Sharing the kinetic energy among the terms of the potential −1/r^(3/2) + 0.25√r + r^(3/2)

In the continuum in three dimensions, H = −∇² + V(r) (ħ = 1, mass ½), with V(r) = −1/r^(3/2) + 0.25√r + r^(3/2). Bound the lowest level E for ℓ = 0, ℓ = 1 and ℓ = 3 by splitting H into three one-term problems. Errors, in brackets, are relative to the kinetic energy.

Bounds are rounded outwards (lower ones down, upper ones up), and the scaled levels ε are rounded down. Errors come from the printed numbers.

Give each term a share x of T = −∇². The lowest level of a sum is at least the sum of the lowest levels, which by scaling are ε/x³ for −1/r^(3/2), 0.25^(4/5) x^(1/5) ε for 0.25√r and x^(3/7) ε for r^(3/2). Each ε is the level for coefficients of unit size. It depends on λ, where the centrifugal term is (λ² − ¼)/r². Validated node counts bound ε from below. The best shares make ⟨T⟩ equal in the pieces' own ground states. Next, λ²/r² can have its own shares y, so that a piece's kinetic part is proportional to x(−d²/dr² − 1/(4r²)) + yλ²/r², and its own λ is λ√(y/x). The best y make the pieces agree on ⟨1/r²⟩ too. Moments are uncertified, as is a piece's slack, which is its energy in the true state minus its lowest level. Errors are measured from the middle of the true level's interval.

For ℓ = 0, λ = 0.5, and the true level has 1.2244 < E < 1.2245, ⟨T⟩ ≈ 2.76 and ⟨1/r²⟩ ≈ 5.76. With ε = −0.29863, 1.83339 and 2.70809, equal shares give −8.063 + 0.485 + 1.691, or E ≥ −5.89 (258%), and ⟨T⟩ ≈ 72.6, 0.291 and 2.17. Shares 0.7567, 0.0203 and 0.223 give −0.689 + 0.277 + 1.424, or E ≥ 1.01 (7.8%), with ⟨T⟩ ≈ 2.73, 2.73 and 2.74, and ⟨1/r²⟩ ≈ 6.59, 4.16 and 3.78. With both kinds of share:
term | x | y | own λ | ε | level | ⟨1/r²⟩ | share of slack
−1/r^(3/2) | 0.547 | 0.90787 | 0.64415 | −0.114361 | −0.6987 | 6.09 | 50%
0.25√r | 0.033 | 0.00893 | 0.26010 | 1.69169 | 0.2821 | 6.09 | 2%
r^(3/2) | 0.42 | 0.0832 | 0.22254 | 2.25676 | 1.5560 | 6.09 | 48%
This sums to E ≥ 1.139 (3.1%), so y removes 60% of the error. The radial function exp(−½r/b) has ⟨H⟩ ≈ 0.25/b² − 0.443113/b^(3/2) + 0.415419√b + 5.81586b^(3/2). At b = 0.298 that is 2.8152 − 2.7239 + 0.2268 + 0.9461, so E ≤ 1.265 (1.5%). The radial function exp(−½(r/b)^1.1) has ⟨H⟩ ≈ 0.352931/b² − 0.563599/b^(3/2) + 0.376926√b + 4.26481b^(3/2). At b = 0.362 that is 2.6932 − 2.5877 + 0.2268 + 0.9289, so E ≤ 1.262 (1.4%).

For ℓ = 1, λ = 1.5, and the true level has 3.97045 < E < 3.97046, ⟨T⟩ ≈ 2.17 and ⟨1/r²⟩ ≈ 0.628. With ε = −0.00265371, 2.30049 and 4.25082, equal shares give −0.072 + 0.609 + 2.655, or E ≥ 3.19 (36%), and ⟨T⟩ ≈ 0.645, 0.366 and 3.41. Shares 0.245, 0.0354 and 0.7196 give −0.1804 + 0.3890 + 3.6917, or E ≥ 3.900 (3.2%), with ⟨T⟩ ≈ 2.21, 2.20 and 2.20, and ⟨1/r²⟩ ≈ 0.800, 0.636 and 0.600. With both kinds of share:
term | x | y | own λ | ε | level | ⟨1/r²⟩
−1/r^(3/2) | 0.06 | 0.316 | 3.4424 | −0.0000354285 | −0.16402 | 0.629
0.25√r | 0.036 | 0.0357 | 1.4937 | 2.29799 | 0.38991 | 0.631
r^(3/2) | 0.904 | 0.6483 | 1.2703 | 3.90577 | 3.74043 | 0.631
This sums to E ≥ 3.9663 (0.19%), so y removes 94% of the error. The radial function r exp(−½(r/b)^1.7) has ⟨H⟩ ≈ 1.7154/b² − 0.541408/b^(3/2) + 0.331223√b + 2.54729b^(3/2). At b = 0.89 that is 2.16564 − 0.64482 + 0.31248 + 2.13877, so E ≤ 3.9721 (0.076%).

For ℓ = 3, λ = 3.5, and the true level has 7.1964519 < E < 7.1964520, ⟨T⟩ ≈ 3.23 and ⟨1/r²⟩ ≈ 0.210. With ε = −0.000032362, 2.95445 and 7.10007, equal shares give −0.001 + 0.782 + 4.434, or E ≥ 5.21 (62%), and ⟨T⟩ ≈ 0.00786, 0.469 and 5.70. Shares 0.074, 0.0298 and 0.8962 give −0.0799 + 0.4827 + 6.7743, or E ≥ 7.177 (0.60%), with ⟨T⟩ ≈ 3.24, 3.24 and 3.24, and ⟨1/r²⟩ ≈ 0.240, 0.215 and 0.208. With both kinds of share:
term | x | y | own λ | ε | level | ⟨1/r²⟩
−1/r^(3/2) | 0.013 | 0.0845 | 8.9233 | −0.000000165611 | −0.075381 | 0.210
0.25√r | 0.025 | 0.0313 | 3.9162 | 3.06574 | 0.483588 | 0.210
r^(3/2) | 0.962 | 0.8842 | 3.3555 | 6.90149 | 6.787849 | 0.210
This sums to E ≥ 7.19605 (0.012%), so y removes 98% of the error. The radial function r³ exp(−½(r/b)^1.8) has ⟨H⟩ ≈ 3.3544073/b² − 0.3094187/b^(3/2) + 0.38306185√b + 3.7720893b^(3/2). At b = 1.02 that is 3.2241516 − 0.3003629 + 0.3868735 + 3.8858159, so E ≤ 7.196479 (0.00084%).